A sum of squares for the cluster model in a field on an infinite chain of period three

Each site has a spin ½ with Pauli matrices X, Y, Z, and a string is a product of these. H is the sum of h over all shifts of the site numbers by multiples of 3. Enclose the ground-state energy per cell, e₀, for
  (a) h = −Z₃X₄Z₅ − Z₁X₂Z₃ − Z₂X₃Z₄ − 2Y₁ − 2Y₂ − 2Y₃
  (b) h = −2Z₃X₄Z₅ − 2Z₁X₂Z₃ − Z₂X₃Z₄ − Y₁ − 2Y₂ − 3Y₃

Bounds are rounded outwards (lower ones down, upper ones up). Unless stated otherwise, percentages come from the rounded numbers as printed.

(a) Giving each term its own lowest eigenvalue, e₀ ≥ −9. The aim is to write the energy as a constant plus squares A†A, whose means cannot be negative. H is unchanged by shifts. Average the ground state over them, and write ≃ between operators that then have equal means. In A†A, two strings with real coefficients leave a cross term only if they commute, and a relative factor i reverses that. Take
  A₁ = 3 − 3Z₂X₃Z₄ − 2Y₄ + 2iZ₂Z₃Z₄
    A₁†A₁ = 26 − 18Z₂X₃Z₄ − 12Y₄ − 12Y₃ + 8Z₂Z₃X₄ ≃ 26 − 18Z₂X₃Z₄ − 12Y₁ − 12Y₃ + 8Z₂Z₃X₄
  A₂ = 6 − 2Z₃X₄Z₅ − 2Z₄X₅Z₆ − 3Y₄ − 3Y₅
    A₂² = 62 − 24Z₃X₄Z₅ − 24Z₄X₅Z₆ − 36Y₄ − 36Y₅ + 8Z₃Y₄Y₅Z₆ + 18Y₄Y₅ ≃ 62 − 24Z₃X₄Z₅ − 24Z₁X₂Z₃ − 36Y₁ − 36Y₂ + 8Z₃Y₄Y₅Z₆ + 18Y₁Y₂
  A₃ = 4 − 4Y₃ + iZ₂X₃X₄ − Z₃Y₄Y₅Z₆
    A₃†A₃ = 34 − 32Y₃ − 8Z₃Y₄Y₅Z₆ − 8Z₂Z₃X₄
  A₄ = 3Y₁ − 3Y₂ + iX₂X₃Z₄
    A₄†A₄ = 19 − 18Y₁Y₂ − 6Z₂X₃Z₄
Let W = A₁†A₁ + A₂² + A₃†A₃ + A₄†A₄, and compare it with the energy term by term:
operator | coefficient in W | in 24h
Z₃X₄Z₅ | −24 | −24
Z₁X₂Z₃ | −24 | −24
Z₂X₃Z₄ | −18 − 6 = −24 | −24
Y₁ | −12 − 36 = −48 | −48
Y₂ | −36 | −48
Y₃ | −12 − 32 = −44 | −48
Z₂Z₃X₄ | 8 − 8 = 0 | 0
Z₃Y₄Y₅Z₆ | 8 − 8 = 0 | 0
Y₁Y₂ | 18 − 18 = 0 | 0
1 | 26 + 62 + 34 + 19 = 141 | 0
So 24h ≃ W − 141 − 12Y₂ − 4Y₃. As ⟨W⟩ ≥ 0 and no string's mean exceeds 1 in size, e₀ ≥ (−141 − 12 − 4)/24 = −157/24 ≥ −6.5417.

For an upper bound, start from the state with Y₁ = Y₂ = Y₃ = 1, repeated every three sites. With c = cos θ and s = sin θ, U = exp(iθG/2) has U†PU = cP + i·sPG if P anticommutes with G. Apply U, with all its repeats, in turn for
  G = X₂X₃Z₄, c₁ = 40/41, s₁ = −9/41
  G = Z₃X₄X₅, c₂ = 40/41, s₂ = −9/41
  G = X₁X₂Z₃, c₃ = 40/41, s₃ = −9/41
Only products of the fixed strings have nonzero means in the starting state, so ⟨Z₃X₄Z₅⟩ = −c₁s₂c₃ = 14400/68921, ⟨Z₁X₂Z₃⟩ = −c₁c₂s₃ = 14400/68921, ⟨Z₂X₃Z₄⟩ = −s₁c₂c₃ = 14400/68921, ⟨Y₁⟩ = ⟨Y₂⟩ = ⟨Y₃⟩ = c₁c₂c₃ = 64000/68921. This gives ⟨h⟩ = −14400/68921 − 14400/68921 − 14400/68921 − 2·(64000/68921) − 2·(64000/68921) − 2·(64000/68921) ≤ −6.1984.

Hence −6.5417 ≤ e₀ ≤ −6.1984, a gap of 5.5% of the trial energy's depth below the spectrum's mean (at 0). A ring of 12 sites gives −6.258 (uncertified). Of the unrounded lower bound's slack in that ring, in shares rounded to add up, the squares in turn hold 18%, 39%, 24%, 8%, and the leftover terms 11%.

(b) Term by term, e₀ ≥ −11. Average as before. Take
  A₁ = 4Z₁X₂Z₃ − 3iZ₁Z₂Z₃ − 2Z₃Y₄Y₅Z₆
    A₁†A₁ = 29 − 24Y₂ − 16Z₁X₂Y₄Y₅Z₆
  A₂ = 12Z₃X₄Z₅ − 2Z₁X₂Z₃ − 2Z₂X₃Z₄ + 9iZ₃X₄X₅ − 5Z₃Y₄Y₅Z₆
    A₂†A₂ = 258 − 48Z₁X₂X₄Z₅ − 48Z₂Y₃Y₄Z₅ − 216Y₅ − 120Z₄X₅Z₆ + 8Z₁Y₂Y₃Z₄ + 20Z₁X₂Y₄Y₅Z₆ − 20Z₂Y₃X₄Y₅Z₆ ≃ 258 − 48Z₁X₂X₄Z₅ − 48Z₂Y₃Y₄Z₅ − 216Y₂ − 120Z₁X₂Z₃ + 8Z₁Y₂Y₃Z₄ + 20Z₁X₂Y₄Y₅Z₆ − 20Z₂Y₃X₄Y₅Z₆
  A₃ = 5 − 2Z₃X₄Z₅ − Z₁X₂Z₃ − Z₂X₃Z₄ − 3Y₃ − Y₄
    A₃² = 41 − 20Z₃X₄Z₅ − 10Z₁X₂Z₃ − 10Z₂X₃Z₄ − 30Y₃ − 10Y₄ + 4Z₁X₂X₄Z₅ + 4Z₂Y₃Y₄Z₅ + 2Z₁Y₂Y₃Z₄ + 2Z₁X₂Z₃Y₄ + 6Y₃Y₄ ≃ 41 − 20Z₃X₄Z₅ − 10Z₁X₂Z₃ − 10Z₂X₃Z₄ − 30Y₃ − 10Y₁ + 4Z₁X₂X₄Z₅ + 4Z₂Y₃Y₄Z₅ + 2Z₁Y₂Y₃Z₄ + 2Z₁X₂Z₃Y₄ + 6Y₃Y₄
  A₄ = Z₁X₂X₃ + 3Z₂X₃X₄ + 3Z₂Z₃Z₄ − iZ₁Y₂Y₃Z₄
    A₄†A₄ = 20 − 6Z₁Y₂Y₃Z₄ − 18Y₃Y₄ − 6Z₁X₂Z₃Y₄
Let W = A₁†A₁ + A₂†A₂ + 12A₃² + 4A₄†A₄:
operator | in W | in 120h
Z₃X₄Z₅ | 12·(−20) = −240 | −240
Z₁X₂Z₃ | −120 + 12·(−10) = −240 | −240
Z₂X₃Z₄ | 12·(−10) = −120 | −120
Y₁ | 12·(−10) = −120 | −120
Y₂ | −24 − 216 = −240 | −240
Y₃ | 12·(−30) = −360 | −360
Z₁X₂Y₄Y₅Z₆ | −16 + 20 = 4 | 0
Z₁X₂X₄Z₅ | −48 + 12·4 = 0 | 0
Z₂Y₃Y₄Z₅ | −48 + 12·4 = 0 | 0
Z₁Y₂Y₃Z₄ | 8 + 12·2 + 4·(−6) = 8 | 0
Z₂Y₃X₄Y₅Z₆ | −20 | 0
Z₁X₂Z₃Y₄ | 12·2 + 4·(−6) = 0 | 0
Y₃Y₄ | 12·6 + 4·(−18) = 0 | 0
1 | 29 + 258 + 12·41 + 4·20 = 859 | 0
So 120h ≃ W − 859 − 4Z₁X₂Y₄Y₅Z₆ − 8Z₁Y₂Y₃Z₄ + 20Z₂Y₃X₄Y₅Z₆. Thus e₀ ≥ (−859 − 4 − 8 − 20)/120 = −7.425.

For an upper bound, start from the state with Y₁ = Y₂ = Y₃ = 1, repeated every three sites. Apply U, with all its repeats, in turn for
  G = Z₃Z₄Z₅, c₁ = 24/25, s₁ = 7/25
  G = Z₁Z₂Z₃, c₂ = 24/25, s₂ = 7/25
Then ⟨Z₃X₄Z₅⟩ = s₁c₂ = 168/625, ⟨Z₁X₂Z₃⟩ = c₁s₂ = 168/625, ⟨Z₂X₃Z₄⟩ = 0, ⟨Y₁⟩ = ⟨Y₂⟩ = ⟨Y₃⟩ = c₁c₂ = 576/625. This gives ⟨h⟩ = −2·(168/625) − 2·(168/625) − 576/625 − 2·(576/625) − 3·(576/625) = −6.6048.

Hence −7.425 ≤ e₀ ≤ −6.6048, a gap of 12% of the trial energy's depth below the spectrum's mean (at 0). A ring of 12 sites gives −6.841. The squares hold 9%, 25%, 15%, 15%, and the leftover terms 36%.